Ising model on the strained honeycomb lattice: how to share the energy among clusters

The infinite strained honeycomb lattice has sites (0,0), (0,2), repeated with periods (1,3) and (−1,3), with metric R² = 4x² + y². Each site has a spin σ = ±1, and H = Σ J σᵢσⱼ − Σ h σᵢ, counting each pair once, with couplings labelled by symmetry class.

class | R² | example | pairs per site
1 | 4 | (0,0) to (0,2) | 1/2
2 | 5 | (1,−1) to (0,0) | 1

Bound the ground-state energy per site, E₀, for (J₁, J₂, h) = (3, 1, 4) and (−20, 2, 1).

With spatial averages M = ⟨σ⟩ and C = ⟨σᵢσⱼ⟩, the energy per site is E = (1/2)J₁C₁ + J₂C₂ − hM. If a cluster's energy ε averages to E over its symmetry images, then E₀ ≥ min ε. Equal shares divide each coefficient by the number of such terms in the cluster. Optimized shares, from a linear program, move weight between terms that are congruent under the lattice's symmetries. Consistent marginals also allow differences of congruent products that are not in H, which average to zero too. Every bound is checked exactly on all states. The clusters need not be nested, and a site's letter also stands for its value.

sites | cluster | terms in M, C₁, C₂ | states up to symmetry
4 | a (1,−3), b (1,−1), c (0,0), d (0,2) | 4, 2, 1 | 10
6 | a (1,−1), b (0,0), c (2,0), d (0,2), e (2,2), f (1,3) | 6, 2, 4 | 24
10 | a (−1,−1), b (1,−1), c (−2,0), d (0,0), e (2,0), f (−2,2), g (0,2), k (2,2), l (−1,3), m (1,3) | 10, 3, 8 | 288
12 | a (0,−4), b (−1,−3), c (1,−3), d (−1,−1), e (1,−1), f (0,0), g (0,2), k (−1,3), l (1,3), m (−1,5), o (1,5), p (0,6) | 12, 5, 8 | 1120

The 4-site cluster can be checked by hand. The table below lists its states up to symmetry, with their sums of the terms in M, C₁, C₂, and their energies.
For (3, 1, 4), equal shares for (M, C₁, C₂) are (−1, 3/4, 1), which gives ε₁ ≥ −3. Adding (1/4)(a + d) − (1/4)(b + c), which averages to 0, gives ε₁′ ≥ −5/2.
For (−20, 2, 1), equal shares are (−1/4, −5, 2), which gives ε₂ ≥ −12.

abcd | sums of its terms | 4ε₁ | 2ε₁′ | 4ε₂
++++ | 4, 2, 1 | −6 | −3 | −36
+++− | 2, 0, 1 | −4 | −3 | 6
++−+ | 2, 0, −1 | −12 | −5 | −10
++−− | 0, 2, −1 | 2 | 1 | −48
+−+− | 0, −2, −1 | −10 | −5 | 32
+−−+ | 0, −2, 1 | −2 | 1 | 48
+−−− | −2, 0, 1 | 12 | 7 | 10
−++− | 0, −2, 1 | −2 | −3 | 48
−+−− | −2, 0, −1 | 4 | 1 | −6
−−−− | −4, 2, 1 | 26 | 13 | −28

For (3, 1, 4), take σ = −1 only where y ≡ 2 mod 3 (2-site cell). Its moments (M, C₁, C₂) are (0, −1, −1), so E₀ ≤ −5/2. The table gives a lowest state of each cluster under equal shares, and its lower bounds. Gaps, in brackets, are relative to the ordering energy (a uniformly random configuration’s energy minus this one’s), 5/2. Consistent marginals gain nothing over optimized shares on these clusters.

sites | lowest state | equal | optimized
4 | ++−+ | −3 (20%) | −5/2
6 | +++−−+ | −17/6 (13%) | −5/2
10 | +++++−−−++ | −31/10 (24%) | −5/2
12 | +++−−+−++−−+ | −8/3 (6.7%) | −5/2

So E₀ = −5/2. On 4 sites equal shares pick ++−+, which, averaged over the cluster's symmetries, gives ⟨b⟩ = 0 but ⟨a⟩ = 1, although these are congruent.

For (−20, 2, 1), take σ = −1 only where x ≡ 0 mod 2 (4-site cell). Its moments are (0, 1, −1), so E₀ ≤ −12. Gaps, in brackets, are relative to the ordering energy, 12. Consistent marginals gain nothing over optimized shares on these clusters. An entry “same” repeats the bound to its left.

sites | lowest state | equal | optimized
4 | ++−− | −12 | same
6 | −++++− | −37/3 (2.8%) | −12
10 | −−++++++−− | −61/5 (1.7%) | −12
12 | −++++−−++++− | −37/3 (2.8%) | −12

So E₀ = −12. On 6 sites equal shares pick −++++−, which gives ⟨b⟩ = 1 but ⟨a⟩ = −1.

The linear programs for the two largest clusters took 0.07 s on 10 sites and 0.3 s on 12 sites.